Raising a lower bound a few operators at a time: 6 electrons in 6 orbitals of BeF⁻ at 1.25 Å

BeF⁻, with its nuclei 1.25 Å apart along z. We keep 6 electrons in 6 localized RHF/cc-pVDZ orbitals, and freeze the other 8. Filled in the mean field: 1 = px(F), 2 = py(F), 3 = s(Be). Empty: 4 = px(Be), 5 = py(Be), 6 = σ*(Be–F).

Let a_p and b_p remove an up and a down electron from orbital p, and E_pq = a_p†a_q + b_p†b_q. Then H = Σ h_pq E_pq + ½ Σ (pq|rs) (E_pq E_rs − δ_qr E_ps) is defined by these rounded integrals, with h_pq = h_qp and (pq|rs) = (qp|rs) = (rs|pq). Any others are set to zero. That can drop small repulsion integrals, apart from their mean field, which we add to h. With that and the rounding, this H is only a model of the active space. Energies are in millihartree.
h11 = −3198, h22 = −3198, h33 = −1285, h44 = −1484, h55 = −1484, h66 = −1513, h14 = 365, h25 = 365, h36 = −143
(11|11) = 830, (11|22) = 750, (11|33) = 240, (11|44) = 359, (11|55) = 343, (11|66) = 428, (22|22) = 830, (22|33) = 240, (22|44) = 343, (22|55) = 359, (22|66) = 428, (33|33) = 321, (33|44) = 310, (33|55) = 310, (33|66) = 276, (44|44) = 366, (44|55) = 330, (44|66) = 321, (55|55) = 366, (55|66) = 321, (66|66) = 344
(12|12) = 40, (13|13) = 3, (14|14) = 52, (15|15) = 5, (16|16) = 22, (23|23) = 3, (24|24) = 5, (25|25) = 52, (26|26) = 22, (34|34) = 58, (35|35) = 58, (36|36) = 34, (45|45) = 18, (46|46) = 24, (56|56) = 24
(11|14) = −145, (11|25) = −125, (11|36) = 46, (22|14) = −125, (22|25) = −145, (22|36) = 46, (33|14) = 16, (33|25) = 16, (33|36) = −33, (44|14) = 2, (44|25) = −4, (44|36) = 2, (55|14) = −4, (55|25) = 2, (55|36) = 2, (66|14) = −27, (66|25) = −27, (66|36) = 11
(12|15) = −10, (12|24) = −10, (12|45) = 8, (13|16) = 5, (13|34) = 12, (13|46) = 7, (14|25) = 43, (14|36) = −6, (15|24) = 5, (15|45) = 3, (16|34) = 12, (16|46) = 6, (23|26) = 5, (23|35) = 12, (23|56) = 7, (24|45) = 3, (25|36) = −6, (26|35) = 12, (26|56) = 6, (34|46) = 17, (35|56) = 17

E₀ is the lowest energy of this finite-basis H for N↑ = 3 up and N↓ = 3 down electrons. Write u_p = a_p†a_p and d_p = b_p†b_p for the occupations. ⟨H⟩ is linear in the moments, the expectation values of normal-ordered products, which make up the reduced density matrices (RDMs). As H is real, we can take the state to be real, so that a product and its adjoint have the same moment. We also average every state over exchanging up and down, so that ⟨d1⟩ = ⟨u1⟩ and so on. Minimizing ⟨H⟩ over all values of the moments that meet a chosen set of necessary conditions is a semidefinite program, and gives a lower bound (the variational 2-RDM method, or bootstrap).

The N-representability conditions that we impose are:
- Sum rules: ⟨(N↑ − 3)X⟩ = ⟨(N↓ − 3)X⟩ = 0, where X is 1, a_p†a_q or b_p†b_q.
- Box bounds: a product of occupations has a moment between 0 and 1, and any other moment is within ±0.5.
- ⟨A†A⟩ ≥ 0 for each single operator A that is a product of one or two creators or annihilators.
- The square O†O has ⟨O†O⟩ ≥ 0 for every real combination O of the operators in a chosen basis, so that their moment matrix ⟨A†B⟩ is positive semidefinite. It has a block for each way of changing N↑ and N↓, up to exchanging them: a†a (with b†b and 1), a†b, aa, ba, a†a†, a†b†, a and a†. Complete blocks give the P (pair), Q (hole pair) and G (particle–hole) conditions.

This H is small enough to diagonalize, so we do that first. To make a trial state, we take the main kets of the exact lowest state, and optimize and round their amplitudes. This trial state, which we don't normalize, gives an upper bound. In its kets, pq creates the singlet pair a_p†b_q† + a_q†b_p†, and pp creates a_p†b_p†.
ψ = 500|11 22 33⟩ − 61|11 22 44⟩ − 61|11 22 55⟩ − 17|11 33 55⟩ − 17|22 33 44⟩ − 14|11 22 66⟩ − 14|14 25 33⟩ + 10|11 22 36⟩ + 8|11 25 33⟩ + 8|14 22 33⟩ − 6|11 26 35⟩ − 6|11 33 66⟩ − 6|16 22 34⟩ − 6|22 33 66⟩ − 4|11 25 44⟩ − 4|14 22 55⟩ + 3|11 44 55⟩ + 3|14 33 55⟩ + 3|22 44 55⟩ + 3|25 33 44⟩ + 2|11 25 36⟩ + 2|14 22 36⟩ − |14 25 36⟩
Its energy is U ≈ −8578.724, and its correlation energy, counted from its first ket, is 26. The orbitals hold 1.99, 1.99, 1.94, 0.04, 0.04 and 0.00 electrons. By the gap we mean U minus the lower bound, and by a gain or loss a rise or fall of the lower bound. We also solve with complete blocks beforehand, and use that bound and E₀ to judge our progress and decide when to stop.

We start from 88 operators, and add 5 by a quick search that, after each solve, takes the candidate with the highest estimated gain per operator. That gives this basis:
Complete blocks: a†a, aa
Block ba: b1a1, b3a3, b4a4, b5a5, b6a6
The bound is then −8593.00.

At each step we look for single operators or small groups that would rule out the current minimizer, and shortlist them, mainly by cheap estimates that use ψ. We try each candidate by solving again, and keep the one that raises the bound most per operator. Those that we show or work through are picked afterwards: the winner, and a sample that favours large gains and violations. Choices are made before rounding, and ties or very near ties are broken arbitrarily. Gains, losses and computed bounds follow from the rounded gaps, so a very small gain or loss shows as zero. Moments, matrix entries, weights and other diagnostics are each rounded from unrounded values, so they can disagree in the last digits, or show as zero when small. Numbers are computed in floating point unless they are called proved. Proved bounds are rounded outwards, and the windows between them come from the printed numbers, as do percentages. By the minimizer we mean the optimal moments, taken near their analytic centre if they aren't unique.

The dual solution is a certificate: it writes ⟨H⟩ as the bound plus nonnegative terms, such as weighted squares. A term's slack is its value in ψ, so the slacks add up to the gap and show where the bound, or ψ, falls short. In a tight certificate, an operator's square can therefore have a large weight only if the operator nearly annihilates ψ. A certificate's split into squares isn't unique, so squares that we quote in different places can come from different splits. If a square averages to −v at the minimizer, forcing it up to zero should raise the bound by about kv²/2, where k is its stiffness. A new operator often gains more than that, since it allows other squares too. One extra solve gives the stiffness of every square: 1/k = gᵀ(∇²Φ)⁻¹g, where g is the gradient of that average with respect to the independent moments, and Φ = −μ Σ log det is the interior-point solver's barrier, summed over the blocks and scalar inequalities, at the central path's point with μ = gap/200.

Step 1. The gap is 14.28. We try 13 candidates, and show 8.
Slack in each block or other part of the certificate, leaving out any that rounds to zero: single operators 1.1, a†a 12.2, aa 0.1, ba 0.9.
Terms with most slack, taking at most one from each block: the square of a2†a5 + b2†b5 + 0.92 a1†a4 + 1.22 + … with weight 100 has 5.3.
(a) The minimizer has ⟨a3†b3†b5a5⟩ = −0.149 (−0.118 in ψ; coefficient 116 in ⟨H⟩, counting every term with this moment), ⟨a2†b2†b6a6⟩ = −0.064 (−0.01 in ψ; coefficient 44 in ⟨H⟩), ⟨a2†b2†b5a5⟩ = −0.075 (−0.03 in ψ; coefficient 104 in ⟨H⟩), ⟨u2d2⟩ = 0.98, ⟨u3d3⟩ = 0.95, ⟨u5d5⟩ = 0.026, ⟨u6d6⟩ = 0.004, ⟨a2†b2†b3a3⟩ = 0.01, ⟨a3†b3†b6a6⟩ = −0.041 and ⟨a5†b5†b6a6⟩ = 0.0056. For O = b5a5 + 0.9 b6a6 + 0.2 b3a3 + 0.1 b2a2,
⟨O†O⟩ = ⟨u5d5⟩ + 0.81⟨u6d6⟩ + 0.04⟨u3d3⟩ + 0.01⟨u2d2⟩ + 1.8⟨a5†b5†b6a6⟩ + 0.4⟨a3†b3†b5a5⟩ + 0.2⟨a2†b2†b5a5⟩ + 0.36⟨a3†b3†b6a6⟩ + 0.18⟨a2†b2†b6a6⟩ + 0.04⟨a2†b2†b3a3⟩ = 0.0770 (diagonal) − 0.0904 (cross terms) = −0.0134, against 0.0065 in ψ.
Adding b2a2 would give the enlarged matrix the lowest eigenvalue −0.0093, whose eigenvector's square has stiffness 21000, which suggests a gain of 0.91. It gains 1.32.
(b) The minimizer has ⟨u2d2⟩ = 0.977 (0.994 in ψ) and ⟨a2†b2†b6a6⟩ = −0.06 (−0.01 in ψ; coefficient 44 in ⟨H⟩). For A = a2†b2†, B = a5†b5† and C = a6†b6†,
⟨A†A⟩ = 1 − 2⟨u2⟩ + ⟨u2d2⟩ = 0
⟨A†B⟩ = ⟨a2†b2†b5a5⟩ = −0.075, ⟨B†B⟩ = 1 − 2⟨u5⟩ + ⟨u5d5⟩ = 0.97
⟨A†C⟩ = ⟨a2†b2†b6a6⟩ = −0.064, ⟨B†C⟩ = ⟨a5†b5†b6a6⟩ = 0.01, ⟨C†C⟩ = 1 − 2⟨u6⟩ + ⟨u6d6⟩ = 0.99
So O = A + 0.1B + 0.1C has ⟨O†O⟩ = −0.0080, against 0.012 in ψ.
Adding a2†b2†, a5†b5† and a6†b6† would give eigenvalue −0.010 and stiffness 30000, so we expect 1.5. They gain 1.77.
Gains from other candidates: a1†b5 and a2†b4 → 0.35; a1†b5, a2†b4 and a5†b1 → 0.62; b6a3 → 0.00; b3a6 → 0.00; a2†b1† and a5†b4† → 0.73; a2†b2† and a5†b5† → 0.91.
We keep b2a2, which takes a pair from py(F).

Step 2. The gap is 12.96. We try 14 candidates, and show 4.
The off-diagonal moments that lower the minimizer's energy most, relative to ψ, are ⟨a1†b2†b5a4⟩ = −0.058 (−0.027 in ψ; coefficient 172 in ⟨H⟩), ⟨d1a1†a4⟩ = 0.024 (0.016 in ψ; coefficient −580 in ⟨H⟩), ⟨d2a2†a5⟩ = 0.024 (0.016 in ψ; coefficient −580 in ⟨H⟩) and ⟨d1a2†a5⟩ = 0.024 (0.016 in ψ; coefficient −500 in ⟨H⟩).
Gains from some candidates: b1a4 → 0.08; b2a5 → 0.08; a1†b2† and a4†b5† → 0.81; a2†b2† and a5†b5† → 0.72.
A larger group can help where its members can't. So when progress is slow, we may also add many of a block's operators at once, and repeatedly drop those that the certificate needs least. Of the groups along the way that are small enough for one step (never over 14) and keep over 15% of the gain that the pruning starts with, we take the one that gains most per operator. Blocks that are hardly violated or lack fewer than four operators are left out. A dash means that the operators added gain too little to be worth pruning, or that pruning left no such group.
block | lowest eigenvalue if complete | missing operators | gain from all | group left by pruning | its gain | per operator
a†b | −0.013 | 36 | 3.47 | a1†b5, a2†b4, a5†b1 | 0.80 | 0.27
ba | −0.0067 | 30 | 1.09 | b2a1, b6a1, b1a2, b6a2, b4a3, b5a3, b3a4, b5a4, b3a5, b4a5, b1a6, b2a6, b4a6, b5a6 | 0.79 | 0.056
a†a† | −0.0016 | 15 | 1.25 | a1†a2†, a1†a4†, a1†a5†, a2†a4†, a2†a5†, a3†a6†, a4†a5† | 1.25 | 0.18
a†b† | −0.017 | 36 | 7.22 | a1†b1†, a2†b1†, a2†b2†, a3†b3†, a4†b4†, a5†b4†, a5†b5†, a6†b6† | 4.11 | 0.51
We keep a1†b1†, a2†b1†, a2†b2†, a3†b3†, a4†b4†, a5†b4†, a5†b5† and a6†b6†.

Step 3. The gap is 8.85. We try 24 candidates, and show 8.
(a) The minimizer has ⟨u1d2⟩ = 0.985 (0.994 in ψ) and ⟨a1†b2†b1a2⟩ = −0.007 (0.000 in ψ; coefficient 80 in ⟨H⟩). For A = a1†b2† and B = a2†b1†,
⟨A†A⟩ = 1 − ⟨u1⟩ − ⟨u2⟩ + ⟨u1d2⟩ = 0.002
⟨A†B⟩ = ⟨a1†b2†b1a2⟩ = −0.0074, ⟨B†B⟩ = 1 − ⟨u1⟩ − ⟨u2⟩ + ⟨u1d2⟩ = 0.002
So O = A + B has ⟨O†O⟩ = −0.011, against 0.0017 in ψ.
Adding a1†b2† would give eigenvalue −0.0089 and stiffness 16000, so we expect 0.63. It gains 0.58.
(b) The minimizer has ⟨u5⟩ = 0.025 (0.018 in ψ) and ⟨a2†b5†b2a5⟩ = 0.006 (0.002 in ψ; coefficient 104 in ⟨H⟩). For A = a2†b5† and B = a5†b2†,
⟨A†A⟩ = 1 − ⟨u2⟩ − ⟨u5⟩ + ⟨u2d5⟩ = 0
⟨A†B⟩ = ⟨a2†b5†b2a5⟩ = 0.0056, ⟨B†B⟩ = 1 − ⟨u2⟩ − ⟨u5⟩ + ⟨u2d5⟩ = 0
So O = A − B has ⟨O†O⟩ = −0.011, against 0.0006 in ψ.
Adding a2†b5† and a5†b2† would give eigenvalue −0.0056 and stiffness 14000, so we expect 0.22. They gain 0.45, and separately they gain 0.29 and 0.29.
(c) The minimizer has ⟨u1u2⟩ = 0.982 (0.994 in ψ). For A = a1†a2† and B = a4†a5†,
⟨A†A⟩ = 1 − ⟨u1⟩ − ⟨u2⟩ + ⟨u1u2⟩ = 0
⟨A†B⟩ = ⟨a1†a2†a5a4⟩ = −0.044, ⟨B†B⟩ = 1 − ⟨u4⟩ − ⟨u5⟩ + ⟨u4u5⟩ = 0.96
So O = A + 0.05B has ⟨O†O⟩ = −0.0020, against 0.00056 in ψ.
Adding a1†a2† and a4†a5† would give eigenvalue −0.0020 and stiffness 210000, so we expect 0.42. They gain 0.41.
Gains from other candidates: b1a4 → 0.06; b2a5 → 0.06; a1†a2†, a1†a5† and a4†a5† → 0.52; a5†b1† → 0.08; a5†b2† → 0.29.
We keep a1†b2†, which puts a pair into px(F) and py(F). Since a1†b2† puts an electron into the nearly full px(F), it nearly annihilates ψ, and its square averages to only 0.0008 there. The new certificate has a1†b2† in the square of a2†b1† + 0.09 a1†b2† + 0.05 a5†b4†, with weight 516, and its cross terms with a1†b2† supply 4.7 of the coefficient 20 of ⟨a1†b2†b4a5⟩ in ⟨H⟩.

Step 4. The gap is 8.27. We try 24 candidates, and show 9.
Slack by part: single operators 0.4, a†a 6.8, ba 0.1, a†b† 1.0.
Off the diagonal, the energy is lowered most by ⟨d1a1†a4⟩ = 0.023 (0.016 in ψ; coefficient −580 in ⟨H⟩), ⟨d2a2†a5⟩ = 0.023 (0.016 in ψ; coefficient −580 in ⟨H⟩) and ⟨d1a2†a5⟩ = 0.022 (0.016 in ψ; coefficient −500 in ⟨H⟩).
The minimizer has ⟨a1†b4†b5a2⟩ = −0.007 (0.000 in ψ; coefficient 32 in ⟨H⟩) and ⟨u5⟩ = 0.025 (0.018 in ψ). For A = a2†b5†, B = a1†b4† and C = a5†b2†,
⟨A†A⟩ = 1 − ⟨u2⟩ − ⟨u5⟩ + ⟨u2d5⟩ = 0
⟨A†B⟩ = ⟨a1†b4†b5a2⟩ = −0.007, ⟨B†B⟩ = 1 − ⟨u1⟩ − ⟨u4⟩ + ⟨u1d4⟩ = 0
⟨A†C⟩ = ⟨a2†b5†b2a5⟩ = 0.005, ⟨B†C⟩ = ⟨a1†b4†b2a5⟩ = 0.001, ⟨C†C⟩ = 1 − ⟨u2⟩ − ⟨u5⟩ + ⟨u2d5⟩ = 0
So O = A + 0.8B − 0.6C has ⟨O†O⟩ = −0.018, against 0.0022 in ψ.
Adding a1†b4†, a2†b5† and a5†b2† would give eigenvalue −0.010 and stiffness 12000, so we expect 0.60. They gain 1.23, and separately they gain 0.30, 0.30 and 0.30.
Other candidates:
add | lowest eigenvector of the enlarged matrix | eigenvalue −v | eigenvector's square in ψ | k | kv²/2 | gain
b2a5 | 0.7 b6a6 + 0.5 b4a4 + 0.4 b5a5 − 0.2 b2a5 + … | −0.00080 | 0.0021 | 57000 | 0.02 | 0.06
a1†b4† | 0.7 a1†b4† − 0.6 a1†b1† − 0.3 a2†b2† − 0.1 a3†b3† + … | −0.0024 | 0.0012 | 40000 | 0.12 | 0.30
a1†b4†, a2†b5† | 0.7 a1†b4† + 0.7 a2†b5† − 0.2 a1†b1† − 0.2 a2†b2† + … | −0.0085 | 0.0019 | 12000 | 0.43 | 0.83
a1†b4†, a4†b1†, a5†b2† | 0.7 a4†b1† + 0.6 a5†b2† − 0.4 a1†b4† − 0.2 a2†b2† + … | −0.010 | 0.0011 | 12000 | 0.60 | 1.23
a2†b5† | 0.7 a2†b5† − 0.6 a2†b2† − 0.3 a1†b1† − 0.1 a3†b3† + … | −0.0024 | 0.0012 | 40000 | 0.12 | 0.30
a2†b5†, a4†b1†, a5†b2† | 0.7 a5†b2† + 0.6 a4†b1† − 0.4 a2†b5† − 0.2 a1†b1† + … | −0.010 | 0.0011 | 12000 | 0.60 | 1.23
a4†b1†, a5†b2† | 0.7 a4†b1† + 0.7 a5†b2† − 0.2 a1†b1† − 0.2 a2†b2† + … | −0.0085 | 0.0019 | 12000 | 0.43 | 0.83
a4†b5† | 0.7 a1†b2† + 0.7 a2†b1† + 0.06 a4†b5† + 0.06 a5†b4† | −0.0030 | 0.0031 | 68000 | 0.31 | 0.32
We keep a1†b4† and a2†b5†. Since a1†b4† puts an electron into the nearly full px(F), it nearly annihilates ψ, and its square averages to only 0.0023 there. The new certificate has a1†b4† in the square of a1†b1† + 0.39 a2†b2† − 0.39 a1†b4† + 0.3 a3†b3† + …, with weight 279, and its cross terms with a1†b4† supply −217 of the coefficient −580 of ⟨d1a1†a4⟩ in ⟨H⟩.

Step 5. The gap is 7.44. We try 21 candidates, and show 11.
Terms with most slack: the square of a1†a4 + a2†a5 + b1†b4 + b2†b5 + … with weight 94 has 2.1; the square of a3†b3† + 0.96 a1†b1† + 0.96 a2†b2† − 0.46 a1†b4† + … with weight 117 has 0.5.
(a) The minimizer has ⟨u1d2⟩ = 0.986 (0.994 in ψ). For A = a1†b2†, B = a4†b5† and C = a5†b4†,
⟨A†A⟩ = 1 − ⟨u1⟩ − ⟨u2⟩ + ⟨u1d2⟩ = 0.0021
⟨A†B⟩ = ⟨a1†b2†b5a4⟩ = −0.044, ⟨B†B⟩ = 1 − ⟨u4⟩ − ⟨u5⟩ + ⟨u4d5⟩ = 0.96
⟨A†C⟩ = ⟨a1†b2†b4a5⟩ = −0.032, ⟨B†C⟩ = ⟨a4†b5†b4a5⟩ = 0.00, ⟨C†C⟩ = 1 − ⟨u4⟩ − ⟨u5⟩ + ⟨u4d5⟩ = 0.96
So O = A + 0.05B + 0.03C has ⟨O†O⟩ = −0.0010, against 0.0014 in ψ.
Adding a4†b5† would give eigenvalue −0.0026 and stiffness 83000, so we expect 0.28. It gains 0.30.
(b) The minimizer has ⟨u4⟩ = 0.023 (0.018 in ψ) and ⟨a1†b4†b1a4⟩ = 0.0054 (0.0020 in ψ; coefficient 104 in ⟨H⟩). For A = a4†b1†, B = a1†b4† and C = a5†b2†,
⟨A†A⟩ = 1 − ⟨u1⟩ − ⟨u4⟩ + ⟨u1d4⟩ = 0.0031
⟨A†B⟩ = ⟨a1†b4†b1a4⟩ = 0.0054, ⟨B†B⟩ = 1 − ⟨u1⟩ − ⟨u4⟩ + ⟨u1d4⟩ = 0.003
⟨A†C⟩ = ⟨a1†b4†b5a2⟩ = −0.0027, ⟨B†C⟩ = ⟨a1†b4†b2a5⟩ = 0.0010, ⟨C†C⟩ = 1 − ⟨u2⟩ − ⟨u5⟩ + ⟨u2d5⟩ = 0.003
So O = A − 0.9B + 0.6C has ⟨O†O⟩ = −0.0074, against 0.0013 in ψ.
Adding a4†b1† and a5†b2† would give eigenvalue −0.0060 and stiffness 30000, so we expect 0.54. They gain 0.84, and separately they gain 0.40 and 0.40.
(c) The minimizer has ⟨u5⟩ = 0.023 (0.018 in ψ) and ⟨a2†b5†b2a5⟩ = 0.0054 (0.0020 in ψ; coefficient 104 in ⟨H⟩). For A = a2†b5† and B = a5†b2†,
⟨A†A⟩ = 1 − ⟨u2⟩ − ⟨u5⟩ + ⟨u2d5⟩ = 0.0031
⟨A†B⟩ = ⟨a2†b5†b2a5⟩ = 0.0054, ⟨B†B⟩ = 1 − ⟨u2⟩ − ⟨u5⟩ + ⟨u2d5⟩ = 0.0031
So O = A − B has ⟨O†O⟩ = −0.0046, against 0.00055 in ψ.
Adding a5†b2† would give eigenvalue −0.0034 and stiffness 39000, so we expect 0.23. It gains 0.40.
Gains from other candidates: b6a1, b3a4 and b4a6 → 0.26; b1a4 → 0.03; b2a5 → 0.03; a1†a2†, a2†a4† and a4†a5† → 0.67; a1†a2† and a4†a5† → 0.57; a3†b6† → 0.01; a4†b1† → 0.40; a4†b2† → 0.05.
We keep a4†b1† and a5†b2†.

Step 6. The gap is 6.60. We try 18 candidates, and show 11.
(a) The minimizer has ⟨u1u2⟩ = 0.985 (0.994 in ψ). For A = a1†a2† and B = a4†a5†,
⟨A†A⟩ = 1 − ⟨u1⟩ − ⟨u2⟩ + ⟨u1u2⟩ = 0
⟨A†B⟩ = ⟨a1†a2†a5a4⟩ = −0.045, ⟨B†B⟩ = 1 − ⟨u4⟩ − ⟨u5⟩ + ⟨u4u5⟩ = 0.96
So O = A + 0.05B has ⟨O†O⟩ = −0.0021, against 0.00056 in ψ.
Adding a1†a2† and a4†a5† would give eigenvalue −0.0021 and stiffness 260000, so we expect 0.57. They gain 0.56.
(b) The minimizer has ⟨a3†b5†b6a5⟩ = −0.0056 (0.000 in ψ; coefficient 68 in ⟨H⟩), ⟨u3d5⟩ = 0.001 and ⟨u5d6⟩ = 0.002. For O = b5a3 + 0.9 b6a5,
⟨O†O⟩ = ⟨u3d5⟩ + 0.81⟨u5d6⟩ + 1.8⟨a3†b5†b6a5⟩ = 0.0010 + 0.0016 − 0.0101 = −0.0075, against 0.0032 in ψ.
Adding b5a3 and b6a5 would give eigenvalue −0.0043 and stiffness 8700, so we expect 0.08. They gain 0.11, though neither helps alone.
(c) The minimizer has ⟨u2d6⟩ = 0.002, ⟨a2†b6†b3a5⟩ = −0.003 and ⟨a2†b6†b5a6⟩ = 0.000. For O = b3a5 + 0.8 b5a6 + 0.4 b6a2,
⟨O†O⟩ = ⟨u3d5⟩ + 0.64⟨u5d6⟩ + 0.16⟨u2d6⟩ + 1.6⟨a3†b5†b6a5⟩ + 0.8⟨a2†b6†b3a5⟩ + 0.64⟨a2†b6†b5a6⟩ = 0.0010 + 0.0013 + 0.0003 − 0.0090 − 0.0024 + 0.0000 = −0.0088, against 0.0024 in ψ.
Adding b6a2, b3a5 and b5a6 would give eigenvalue −0.0050 and stiffness 12000, so we expect 0.15. They gain 0.28, though none of them helps alone.
Gains from other candidates: b4a1 → 0.02; a1†a2†, a1†a5† and a4†a5† → 0.61; a1†b5† → 0.08; a3†b6† → 0.06; a4†b2† → 0.08; a4†b5† → 0.23; a5†b1† → 0.04; a6†b3† → 0.06.
We keep a1†a2† and a4†a5†. To see why a1†a2† and a4†a5† go together, note that a1†a2†|14 25 33⟩ = a4†a5†|11 22 33⟩. These kets have amplitudes −14 and 500 in ψ, so they cancel in a1†a2† + 0.028 a4†a5†. Its square averages to 0.000086 in ψ, against 0.00083 for a1†a2† alone. The new certificate has a4†a5† in the square of a1†a2† + 0.03 a4†a5†, with weight 396, and its cross terms with a4†a5† supply 27 of the coefficient 152 of ⟨a1†a2†a5a4⟩ in ⟨H⟩.

With 16 operators added, the bound is −8584.76 and the gap is 6.04. We stop here to keep the program small.

To judge what completing one block would gain, we can add up kv²/2 over the negative eigenvectors that it would have at the last minimizer:
block | lowest eigenvalue | Σ kv²/2 | gain
a†b | −0.0082 | 1.1 | 1.82
ba | −0.0062 | 0.57 | 1.26
a†a† | −0.0014 | 0.17 | 0.34
a†b† | −0.0043 | 0.28 | 0.86
Completing every block, which gives all of P, Q and G, would leave a gap of 2.905. Adding the T1 and T2 conditions as well, ⟨O†O + OO†⟩ ≥ 0 for every cubic O, would leave 0.347.

Call an orbital full if it holds over 1.5 electrons in ψ, empty if under 0.5, and otherwise half-full. This is what the bound loses when a whole class of operators is taken out of the basis, leaving aside the constant and any linear operators:
takes electrons from | puts them into | operators | loss
full | full | 18 | 1077
empty | full | 18 | 619
full | empty | 18 | 101.1
empty | empty | 18 | 427
full, full | – | 6 | 4.21
empty, full | – | 9 | 0.20
empty, empty | – | 6 | 4.28
– | full, full | 6 | 5.77
– | empty, empty | 5 | 4.20
– | empty, full | 4 | 1.92

The sum-of-squares certificate for the conditions that we chose, rounded to rational numbers and verified in exact arithmetic, proves E₀ ≥ −8584.77. These are some of its main squares:
weight | operator | slack
191 | b2†b5 + 0.65 a2†a5 + 0.54 b1†b4 − 0.49 u1 + … | 0.9
181 | a1†a4 + 0.56 b1†b4 − 0.52 d2 + 0.42 a2†a5 + … | 0.6
150 | a3†a6 − 0.53 u4 − 0.52 u5 + 0.87 + … | 0.3
127 | b4a4 + b5a5 + 0.57 b6a6 + 0.28 b3a3 + … | 0.2
68 | a3†a4 + 0.94 b3†b4 + 0.43 a1†a6 + 0.31 b1†b6 + … | 0.4
68 | a3†a5 + 0.94 b3†b5 + 0.43 a2†a6 + 0.31 b2†b6 + … | 0.4
Note that b4a4|11 22 44⟩ = b3a3|11 22 33⟩. These kets have amplitudes −61 and 500 in ψ, so they cancel in b4a4 + 0.12 b3a3. Its square averages to 0.0014 in ψ, against 0.016 for b4a4 alone.

With the trial state, we have proved −8584.77 ≤ E₀ ≤ −8578.72, a window of 6.05, or 23% of ψ's correlation energy. Our earlier diagonalization gave E₀ ≈ −8578.99, so the lower bound is off by 5.78 and the upper by 0.27.